An electron in a layer with image forces, an electric field and a Robin wall: Temple and Lehmann bounds

In effective atomic units, H = −½ d²/dz² − 0.25/z − 0.1z acts in the 1D continuum region 0 < z < 6, with ψ = 0 at z = 0 and ∂ψ/∂z = −0.25ψ at z = 6. The 1/z term is the attraction to an image charge. The electric force is 0.1, towards the right wall. Enclose E, the second level.

Bounds, including intermediate ones, are rounded outwards (lower ones down, upper ones up). Gaps and percentages come from the printed numbers.

If E < ρ ≤ E₃, the third level, then (H − E)(H − ρ) ≥ 0. That gives Temple's E ≥ ⟨H⟩ − variance/(ρ − ⟨H⟩) whenever ⟨H⟩ < ρ. A polynomial with two nodes whose local energy Hψ/ψ is proved to exceed 0.451 shows that E₃ does too. Rounding down, take ρ = 0.45.

Put z = 6x and write ψ = f(x). On 0 < x < 1,
  Hf = [−5x f″ − (15 + 216x²)f]/(360x).
The measure is dx, and f needs f(0) = 0 and f′(1) = −(3/2)f(1). The first three basis functions are
  f₁ = 7x − 5x²,  Hf₁ = −11/72 + (5/24)x − (21/5)x² + 3x³
  f₂ = 9x² − 7x³,  Hf₂ = −1/4 + (5/24)x + (7/24)x² − (27/5)x³ + (21/5)x⁴
  f₃ = 11x³ − 9x⁴,  Hf₃ = −(11/12)x + (25/24)x² + (3/8)x³ − (33/5)x⁴ + (27/5)x⁵
i, j | ⟨fᵢ, fⱼ⟩ | ⟨fᵢ, Hfⱼ⟩ | ⟨Hfᵢ, Hfⱼ⟩
1, 1 | 23/6 | −6499/4320 | 2861333/4536000
1, 2 | 167/60 | −2113/1800 | 1814731/3628800
2, 2 | 11/5 | −1333/1440 | 48511/120960
1, 3 | 227/105 | −9677/10080 | 186491/453600
2, 3 | 101/56 | −3869/5040 | 1981079/6048000
3, 3 | 43/28 | −9199/14400 | 563363/2079000

The 2×2 secular equation ε² + 0.471341ε + 0.0212677 ≈ 0 has roots −0.42079 and −0.050541 (rounded up), so E ≤ −0.050541. Lehmann's vector, which maximizes the Temple bound, is near
  f = 4f₁ − 5f₂ = 28x − 65x² + 35x³,
  Hf = 23/36 − (5/24)x − (2191/120)x² + 39x³ − 21x⁴,
with ⟨H⟩ = −1111/21600 ≈ −0.05144 and variance 0.02045. Subtracting 0.02045/0.5014 ≈ 0.04079 gives E ≥ −0.0923.
The 3×3 secular equation ε³ − 0.0432188ε² − 0.240966ε − 0.0178182 ≈ 0 has roots −0.42506, −0.076891 and 0.54518 (rounded up), so E ≤ −0.076891. Lehmann's vector is near
  f = 12f₁ − 6f₂ − 11f₃ = 84x − 114x² − 79x³ + 99x⁴,
  Hf = −1/3 + (34/3)x − (7633/120)x² + (2571/40)x³ + (237/5)x⁴ − (297/5)x⁵,
with ⟨H⟩ ≈ −0.073025 and variance 0.0036088. Subtracting 0.0036088/0.52303 ≈ 0.006900 gives E ≥ −0.07993.

More polynomials close the gap, which is given relative to Δ = E₃ − E ≈ 0.530:
functions | Ritz upper | Temple with Ritz's vector | Lehmann lower | gap/Δ | seconds
2 | −0.050 | −0.093 | −0.093 | 0.081 | 0.003
3 | −0.0768 | −0.0844 | −0.0800 | 0.0060 | 0.003
4 | −0.0769 | −0.0839 | −0.0786 | 0.0032 | 0.004
5 | −0.077771 | −0.078359 | −0.077822 | 9.6e-5 | 0.005
7 | −0.0778073 | −0.0778176 | −0.0778112 | 7.4e-6 | 0.007
9 | −0.0778076333 | −0.0778076401 | −0.0778076372 | 7.4e-9 | 0.01

At ρ = 0.45, raising the lower bound from −0.0800 to −0.0778076372 closes 69% of the 3-function gap.

Local-energy bounds on the same level with ∂ψ/∂z = −σψ at z = 6:
σ | lower | upper
0 | −0.10704 | −0.10703
0.2 | −0.08353 | −0.08352
2 | 0.03832 | 0.03833
∞ (ψ = 0) | 0.12285 | 0.12286
The level crosses zero between σ = 0.2 and 2.